A ground-state bootstrap for a spin-½ chain with XIX, ZZZ and XX terms

Each site n ∈ ℤ has a spin ½, with Pauli matrices Xₙ, Yₙ, Zₙ, and

H = Σₙ [XₙXₙ₊₂ + 0.5 (ZₙZₙ₊₁Zₙ₊₂ + XₙXₙ₊₁)].

Without a trial state, bound ⟨ZₙZₙ₊₁Zₙ₊₂⟩ and the energy per site, e, in every translation-invariant ground state.

Bounds are rounded outwards (lower ones down, upper ones up). Widths and percentages come from the printed bounds.

A ground state is stationary and no local operator A can lower its energy, so ⟨[H, A]⟩ = 0 and ⟨A†[H, A]⟩ ≥ 0. Here

[H, Xₙ] = 2i(0.5Zₙ₋₂Zₙ₋₁Yₙ + 0.5Zₙ₋₁YₙZₙ₊₁ + 0.5YₙZₙ₊₁Zₙ₊₂),
[H, Yₙ] = 2i(0.5Xₙ₋₁Zₙ + 0.5ZₙXₙ₊₁ + Xₙ₋₂Zₙ + ZₙXₙ₊₂ − 0.5Zₙ₋₂Zₙ₋₁Xₙ − 0.5Zₙ₋₁XₙZₙ₊₁ − 0.5XₙZₙ₊₁Zₙ₊₂),
[H, Zₙ] = 2i(−0.5Xₙ₋₁Yₙ − 0.5YₙXₙ₊₁ − Xₙ₋₂Yₙ − YₙXₙ₊₂).

A semidefinite program over locally translation-invariant density matrices on four spins gives only ⟨ZₙZₙ₊₁Zₙ₊₂⟩ ≥ −1. Each line adds one equation, or the real part of one inequality, rescaled and with its strings translated to the origin. It was picked for its gain and brevity, from up to 12 violated ones tried at that step. Its value at the previous optimum and the program's new bound follow. Any last steps that gained almost nothing are left out.
- A = 3Z₁ + iY₁X₂: ⟨16X₁X₂ + 23X₁X₃ + 6X₁X₄ + Z₁Z₂Z₃⟩ ≤ −3 (was −1.00), and now ⟨ZₙZₙ₊₁Zₙ₊₂⟩ ≥ −0.998.

Starting afresh from ⟨ZₙZₙ₊₁Zₙ₊₂⟩ ≤ 1:
- A = X₁X₂: ⟨Z₁Z₂Z₃⟩ ≤ 0 (was 1.00), and now ⟨ZₙZₙ₊₁Zₙ₊₂⟩ ≤ 0.001.

Starting afresh from e ≤ 1.551:
- A = Z₁ + 3iY₁X₂: ⟨16X₁X₂ + 23X₁X₃ + 6X₁X₄ + 9Z₁Z₂Z₃⟩ ≤ −3 (was 45.20), and now e ≤ 0.255.
- A = Y₁Z₂ − Z₁Y₂: ⟨2X₁X₂ − 6X₁X₃ + 4X₁X₄ − Y₁Y₂Z₃ − Z₁Y₂Y₃ − 3Z₁Z₂Z₃⟩ ≥ 0 (was −9.23), and now e ≤ −0.001.
- A = Y₁ − iZ₁X₂: ⟨4X₁X₂ + 5X₁X₃ + 2X₁X₄ − Y₁Y₂Z₃ − Z₁Y₂Y₃ + 3Z₁Z₂Z₃⟩ ≤ −1 (was 0.28), and now e ≤ −0.066.

The state may be averaged over complex conjugation and over the Pauli strings that commute with H, which settles many equations. With the remaining ones that fit the window (for single strings A within it), and the inequalities of all A on k adjacent spins, the bounds are as follows. Widths are those of e, relative to the estimate |e| ≈ 1.03186 from the trial state below.

spins | k | equations | ⟨ZₙZₙ₊₁Zₙ₊₂⟩ | e | width / |e| | time
3 | 1 | 0 | −1 to 0.001 | −1.501 to 0.001 | 146% | 0.03 s
4 | 2 | 0 | −0.998 to 0.001 | −1.119 to −0.078 | 101% | 0.06 s
5 | 3 | 0 | −0.960 to −0.037 | −1.078 to −0.345 | 71% | 0.1 s
6 | 4 | 12 | −0.823 to −0.074 | −1.078 to −0.482 | 58% | 1 s
7 | 4 | 44 | −0.734 to −0.080 | −1.03496 to −0.484 | 53% | 13 s

A matrix-product state of bond dimension 32 has ⟨ZₙZₙ₊₁Zₙ₊₂⟩ = −0.1302 and proves e ≤ −1.03186. On seven spins:

conditions | ⟨ZₙZₙ₊₁Zₙ₊₂⟩
equations only | −0.820 to 0.741
equations, k = 1 | −0.820 to 0.001
equations, k = 2 | −0.820 to 0.001
equations, k = 3 | −0.811 to −0.040
equations, k = 4 | −0.734 to −0.080
e ≤ −1.03186 only | −0.219 to −0.100
equations, k = 4, e ≤ −1.03186 | −0.177 to −0.127

The interval from commutators, of width 0.654, is 5.5 times wider than the one from the trial energy, of width 0.119. On seven spins positivity alone gives e ≥ −1.03602, and commutators raise that to −1.03496, closing about 25% of its gap to −1.03186. Without a trial state, the best bounds are −0.734 ≤ ⟨ZₙZₙ₊₁Zₙ₊₂⟩ ≤ −0.080 and −1.03496 ≤ e ≤ −0.484. They come from the first table's row for seven spins. The programs' certificates are not printed.